16 strictly correlated electrons in an exponential cloud with a dome-shaped core

In continuous three-dimensional space, 16 electrons have a density ρ that is the sum of a part ∝ (1 − r²/4) for r < 2, holding 4, and a part ∝ exp(−2r/3), holding 12. Pairs at distance d repel with w = 1/d. V is the least mean repulsion of any plan, a joint distribution of the 16 positions with density ρ.

Bounds on V and on integrals are rounded outwards (lower ones down, upper ones up), and percentages come from the printed numbers unless stated otherwise. The tangent's constant term is rounded down.

For a closed-form bound, project each position stereographically to a unit vector X in four dimensions, with r = 2.2 on the equator. Then 1/d = cc′/|X − X′| for c² = 4.4/(4.84 + r²). By its tangent in |X − X′|² near 1.45², 1/|X − X′| is at least 0.7064 + 0.328 X·X′. The pair sums are squares of Σc and ΣcX less self-terms, and a mean square is at least the squared mean. With ∫ρc ≥ 9.108, ∫ρc² ≤ 5.977 and |∫ρcX| ≥ 0.34, this gives V ≥ ½[0.7064(9.108² − 5.977) + 0.328(0.34² − 5.977)] ≥ 26.2.

Upper bounds. The mean number N(r) within r is 1, 2, … at r = 0.875, 1.14, 1.35, 1.55, 1.75, 2.10, 2.59, 3.06, 3.52, 4.01, 4.54, 5.15, 5.88, 6.84, 8.38. Cut ρ into 1600 thin shells of equal weight, deal them into 100 equally likely configurations, optimize each one's angles and rotate it at random. Placing electrons at N(r) = t, 1 + t, 2 + t, … for 0 < t < 1 gives V ≤ 28.037, the zigzag t, 2 − t, 2 + t, 4 − t, 4 + t, … gives 27.987, and annealing the deal gives 27.976 (9 s).

Lower bounds. Suppose w ≥ g = u(r) + u(r′) + Σ_{l≤L} K_l(r, r′) P_l(cos θ) at all radii and mutual angles θ, where each kernel K_l is positive semidefinite. Summed over all pairs and self-pairs, its term is a sum of squared multipole moments, which average at least those of ρ (zero for l > 0). So V ≥ 15∫ρu + ½∬ρρK₀ − ½Σ∫ρK_l(r, r). A semidefinite program finds g in 20 radial splines, and interval arithmetic checks it everywhere, lowering it slightly where needed. Gaps to the best plan are relative to its repulsion:
L | unknowns | V ≥ | gap | time | g at r = r′ = 3.1
0 | 210 | 21.352 | 24% | 10 s | 0.161
1 | 420 | 26.868 | 4.0% | 11 s | 0.226 + 0.092 cos θ
2 | 630 | 27.717 | 0.93% | 9 s | 0.246 + 0.121 cos θ + 0.036 P₂
3 | 840 | 27.924 | 0.19% | 12 s | 0.258 + 0.144 cos θ + 0.061 P₂ + 0.017 P₃
4 | 1050 | 27.928 | 0.17% | 17 s | 0.259 + 0.146 cos θ + 0.064 P₂ + 0.019 P₃ + 0.002 P₄

So 27.928 ≤ V ≤ 27.976. What follows is uncertified. In the best plan, multipole fluctuations account for 4% of the unrounded gap (l = 1), 3% (l = 2), 4% (l = 3) and 2% (l = 4). The rest is any other l, w − g on the plan's pairs, and discretization.

The bound's derivative approximates the Kantorovich potential v = δV/δρ; a trap −v would balance the repulsion. The last three columns are averages over the best plan, for an electron at r and for the count within r:
r | N(r) | ρ | v − v(12) | r² × outward force | distance to nearest neighbour | count's variance
0.49 | 0.20 | 0.38 | 4.91 | 0.17 | 1.5 | 0.2
0.73 | 0.61 | 0.35 | 4.72 | 0.49 | 1.6 | 0.2
1.2 | 2.26 | 0.25 | 4.23 | 1.61 | 1.6 | 0.7
1.5 | 3.76 | 0.18 | 3.89 | 2.53 | 1.7 | 0.4
1.9 | 5.55 | 0.069 | 3.45 | 3.77 | 1.8 | 0.4
2.7 | 7.23 | 0.023 | 2.72 | 5.95 | 2.3 | 0.7
3.4 | 8.74 | 0.015 | 2.21 | 7.48 | 2.8 | 0.6
4.3 | 10.56 | 0.0080 | 1.71 | 8.99 | 3.5 | 0.3
5.2 | 12.08 | 0.0044 | 1.32 | 10.16 | 4.3 | 0.4
6.6 | 13.78 | 0.0017 | 0.876 | 11.59 | 5.3 | 0.2
9.4 | 15.39 | 0.00027 | 0.315 | 13.22 | 7.4 | 0.2
12 | 15.83 | 4.7×10⁻⁵ | 0 | 14.04 | 9.7 | 0.1

How closely the rounded series for g follow w at r = r′ = 3.1:
θ | w | L = 1 | L = 2 | L = 4
15° | 1.236 | 0.315 | 0.395 | 0.474
30° | 0.623 | 0.306 | 0.373 | 0.432
45° | 0.421 | 0.291 | 0.341 | 0.374
60° | 0.323 | 0.272 | 0.302 | 0.315
75° | 0.265 | 0.250 | 0.263 | 0.265
90° | 0.228 | 0.226 | 0.228 | 0.228
105° | 0.203 | 0.202 | 0.200 | 0.202
120° | 0.186 | 0.180 | 0.181 | 0.186
150° | 0.167 | 0.146 | 0.164 | 0.166
180° | 0.161 | 0.134 | 0.161 | 0.160

Each program's dual is a relaxed pair distribution. In any plan 16 + 2⟨Σ_{i<j} P_l(cos θ)⟩ is a mean square, but these distributions need to keep it nonnegative only for l ≤ L:
l | L = 1 | L = 2 | L = 4 | plan
1 | 0.1 | 0.2 | 0.1 | 0.5
2 | −98 | 0.4 | 1.3 | 0.8
3 | 37 | −82 | 1.4 | 2.1
4 | 93 | 97 | 9 | 6
5 | −8 | −4 | 33 | 30
6 | −38 | 64 | 24 | 18